Bounds on the magnetization curve of the spin-1/2 Heisenberg antiferromagnet on the bilayer kagome lattice, J = (1, 1/4)

Spins 1/2 sit on the infinite bilayer kagome lattice. Its 2D cell has six sites (A1 to A6), and A2(0,1) is A2 shifted by (0,1) cells. Each cell's 15 bonds form two symmetry classes:
class 1, J₁ = 1: A1–A2, A1–A2(0,1), A1–A3, A1–A3(−1,1), A2–A3, A2–A3(−1,0), A4–A5, A4–A5(−1,1), A4–A6, A4–A6(0,1), A5–A6, A5–A6(1,0) (in a layer, making separate nets)
class 2, J₂ = 1/4: A1–A4, A2–A6, A3–A5 (rungs, making dimers)
H = Σ J Sᵢ·Sⱼ − h Σ Sᶻᵢ counts each bond once, with ħ = 1. Bound the ground-state energy per site e at every h ≥ 0, and the field h* at which all spins become polarized.

Decimal bounds and ranges are rounded outwards (lower ends down, upper ends up). Gaps and the trial energy's size come from the rounded bounds.

Let c₁, c₂ be the mean of ⟨S·S⟩ over each class, and m that of ⟨Sᶻ⟩. Then e = 2c₁ + (1/8)c₂ − hm. A piece with total spin T has Tᶻ ≤ T, so any rising line under its levels, plotted against T, is an operator inequality in Tᶻ. Averaged over the piece's symmetry copies, it holds for these means in any state. S₁, S₂, … are a piece's spins as listed, and a sum of spins shares its letter with its quantum number.

The bond A1–A2 has levels −3/4, 1/4 at T = 0, 1, so c₁ ≥ max[−3/4, 2m − 3/4].
The bond A1–A4 likewise gives c₂ ≥ max[−3/4, 2m − 3/4].
(a) On the triangle {A1, A2, A3}, T = S₁+S₂+S₃ gives S₁·S₂ + S₁·S₃ + S₂·S₃ = (1/2)T(T+1) − 9/8. Its lowest level for each T is −3/4, 3/4 at T = 1/2, 3/2, and Tᶻ averages to 3m. So
  3c₁ ≥ max[−3/4, (9/2)m − 3/2].

Minimizing e under these, with c₁ ≤ 1/4, c₂ ≤ 1/4 and |m| ≤ 1/2, gives a broken line:
h | optimal c₁, c₂ | optimal m | e ≥
0 to 1/4 | −1/4, −3/4 | 0 | −19/32
1/4 to 13/4 | −1/4, −5/12 | 1/6 | −53/96 − (1/6)h
above 13/4 | 1/4, 1/4 | 1/2 | 17/32 − (1/2)h
As e is concave in h, and its slope is at least −1/2, only the corners need proof, each by a positive combination of the inequalities:
  h = 0: e = (1/8)c₂ + 2c₁ ≥ −3/32 − 1/2 = −19/32
  h = 1/4: e = (1/8)(c₂ − 2m) + 2c₁ ≥ −3/32 − 1/2 = −19/32
  h = 13/4: e = (1/8)(c₂ − 2m) + (2c₁ − 3m) ≥ −3/32 − 1 = −35/32

Trial states give upper bounds. In the cone state the spins have azimuth 0° at A1, 120° at A2, 240° at A3, 180° at A4, 60° at A5, 300° at A6 in every cell, and one polar angle θ. So e ≤ −(9/32) sin²θ + (17/32) cos²θ − (1/2)h cos θ, which is least at cos θ = (4/13)h, up to 1.
State 1 has all spins up: c₁ = 1/4, c₂ = 1/4 and m = 1/2, so e ≤ 17/32 − (1/2)h.

The pieces are added one at a time below. Gaps are relative to 0.281, the size of the trial energy at h = 0. The last column is what the inequalities allow once e is at most the trial energy, before that is rounded.
h | e ≥ from bonds | with (a) | e ≤ | gap | m over its saturated value
0 | −1.594 | −0.594 | −0.281 (cone) | 111% | ≤ 0.50
0.5 | −1.594 | −0.636 | −0.300 (cone) | 120% | ≤ 0.58
1 | −1.594 | −0.719 | −0.358 (cone) | 128% | ≤ 0.66
1.5 | −1.594 | −0.803 | −0.454 (cone) | 124% | ≤ 0.74
2 | −1.594 | −0.886 | −0.588 (cone) | 106% | ≤ 0.81
2.5 | −1.594 | −0.969 | −0.762 (cone) | 74% | 0.14 to 0.89
3 | −1.594 | −1.053 | −0.973 (cone) | 28% | 0.27 to 0.97

Above h = 13/4 the lower bound equals the polarized state's energy, so h* ≤ 13/4 = 3.25. The cone is lower than that state up to h = 13/4. So h* = 13/4 exactly.